The Hartree–Fock weight in H₃CNa, from energy moments

H₃CNa has C–Na in that order along the threefold axis z, and one H in the yz plane. It has C–H = 1.10 Å, C–Na = 2.32 Å and ∠HCNa = 111°. Ĥ is the Coulomb Hamiltonian of 8 electrons (12 more are frozen) in 8 orbitals: 5a₁² 2e⁴ 6a₁² of Hartree–Fock (RHF) in cc-pVDZ, and the span of their 4 most occupied MP2 natural virtuals. Its rounded integrals define a finite-basis problem, not the continuum one. Energies are in mEh, with totals counted from E(RHF) = −201.417 Eh. The Fock levels are 5a₁ −811 (53% on C), 2e −447 (53% on C), 6a₁ −247 (77% on C), 7a₁ 409, 3e 666 (52% on H) and 8a₁ 704 (50% on H). Percentages are uncertified weights of orbitals on sets of like atoms and, below, of vectors in excitations i → a of the RHF determinant (only the largest are listed).

ψ is the lowest of 924 ¹A′ states (in Cs), with energy E₀. Bound w = |⟨Φ|ψ⟩|², for the RHF determinant Φ, from its Lanczos coefficients a_k (diagonal) and b_k, which encode its energy moments, and a sharp floor under the second level. Bounds are rounded outwards. Widths are taken from the printed bounds; other table entries, intermediate steps and diagnostics use unrounded values.

As exceptions, (V/D)², the share of the variance and the share of the slack come from the printed numbers.

The second ¹A′ level (89% 6a₁ → 7a₁), rounded down, is β = 358. A verified Cholesky factorization of Ĥ − β plus a rank-one term proves that only ψ lies below it (this step needs the whole matrix, and is not timed below). So w is Φ's whole weight below 358. These are the heaviest excitations in ψ, each with the norm V and mean energy D of its part of ĤΦ, and the first-order weight (V/D)² (all uncertified):
excitation | coupling V | energy D | (V/D)² | weight in ψ
6a₁² → 7a₁² | 108 | 775 | 0.019 | 0.013
2e² → 3e² | 191 | 1668 | 0.013 | 0.011
2e 6a₁ → 7a₁ 3e | 171 | 1413 | 0.015 | 0.0088
5a₁ 2e → 3e 8a₁ | 174 | 2095 | 0.0069 | 0.0068
5a₁ 6a₁ → 7a₁ 8a₁ | 104 | 1647 | 0.0040 | 0.0023

Their V² make up 78% of the variance, b₁² = 389.66². With a₁ = 0, Cantelli's inequality gives w ≥ 358²/(358² + 389.66²) ≈ 0.457. Next, a₂ = 1908.98, so the Ritz values are 954.49 ∓ √(954.49² + 389.66²) = −76.47 and 1985.45. As E₀ is below the first, averaging (Ĥ − 1985.45)² in Φ gives w ≤ (389.66² + 1985.45²)/2061.92² ≈ 0.963 (Gauss). For the other side, the pivots of the Lanczos matrix minus β start from d₁ = −358, with d₂ = 1908.98 − 358 + 389.66²/358 = 1975.1. Closing the chain with a* = β + b₂²/d₂ = 358 + 746.48²/1975.1 = 640.1 makes β an eigenvalue, with the levels −117.6, 358 and 2308.7 (Gauss–Radau) and the lowest eigenvector (1, −0.3018, 0.2973). No spectrum with these moments has less weight below β (Chebyshev–Markov–Stieltjes), so w ≥ 1/(1 + 0.3018² + 0.2973²) ≈ 0.847.

Repeating this for 8 steps (9 ms to find a_k and b_k), the lowest levels also enclose E₀ (Lehmann, Ritz). The last column uses the uncertified w = 0.94621:
k | a_k | b_k | d_k | a* | E₀ ≥ | E₀ ≤ | w ≥ | w ≤ | width/(1 − w)
1 | 0 | 390 | −358 | −66 | −424.2 | 0 | 0.457 | 1 | 10
2 | 1909 | 746 | 1975 | 640 | −117.6 | −76.4 | 0.847 | 0.963 | 2.2
3 | 3005 | 1323 | 2364 | 1098 | −91.6 | −83.7 | 0.924 | 0.954 | 0.56
4 | 2996 | 1587 | 1897 | 1686 | −88.1 | −85.6 | 0.938 | 0.950 | 0.22
5 | 3858 | 1507 | 2172 | 1404 | −86.94 | −86.24 | 0.9436 | 0.9475 | 0.073
6 | 3328 | 1671 | 1924 | 1808 | −86.68 | −86.43 | 0.9451 | 0.9467 | 0.030
7 | 3891 | 1222 | 2083 | 1075 | −86.556 | −86.502 | 0.94591 | 0.94632 | 0.0076
8 | 3227 | 1150 | 2152 | 972 | −86.5246 | −86.5145 | 0.946157 | 0.946243 | 0.0016

At k = 3, 74% of the slack is in the lower bound, whose spectrum puts 0.038 at 358. The true second level has 0.00022, and the heaviest excited levels have 0.010 at 667 (80% 6a₁² → 7a₁²), 0.0075 at 1369 (53% 2e² → 3e 8a₁) and 0.0030 at 1605 (28% 2e² → 3e²), uncertified. Lowering β to 136 or 2 would leave w ≥ 0.864 or 0.596. Knowing E₀ = −86.52 would give Eckart's w ≥ 358/444.52 ≈ 0.805, and Gordon's w ≤ 1/(1 + (86.52/389.66)²) ≈ 0.954, and then [0.932, 0.949] at k = 2, [0.9430, 0.9469] at k = 3 and [0.9451, 0.9464] at k = 4.

Varying C–Na, with new orbitals each time:
C–Na | b₁ | a₂ | b₂ | β | w ≥ (Cantelli) | w at k = 2 | w later | heaviest excitation
2.00 Å | 389 | 1919 | 736 | 395 | 0.507 | [0.865, 0.964] | [0.9471, 0.9497] at k = 5 | 1.1% 2e² → 3e²
2.32 Å | 390 | 1909 | 746 | 358 | 0.457 | [0.847, 0.963] | [0.9436, 0.9475] at k = 5 | 1.3% 6a₁² → 7a₁²
2.70 Å | 389 | 1882 | 762 | 291 | 0.358 | [0.805, 0.963] | [0.9364, 0.9400] at k = 6 | 1.9% 6a₁² → 7a₁²
3.10 Å | 388 | 1853 | 777 | 220 | 0.243 | [0.736, 0.962] | [0.9236, 0.9265] at k = 7 | 3.2% 6a₁² → 7a₁²
3.70 Å | 383 | 1816 | 792 | 132 | 0.106 | [0.590, 0.961] | [0.8852, 0.8900] at k = 8 | 6.8% 6a₁² → 7a₁²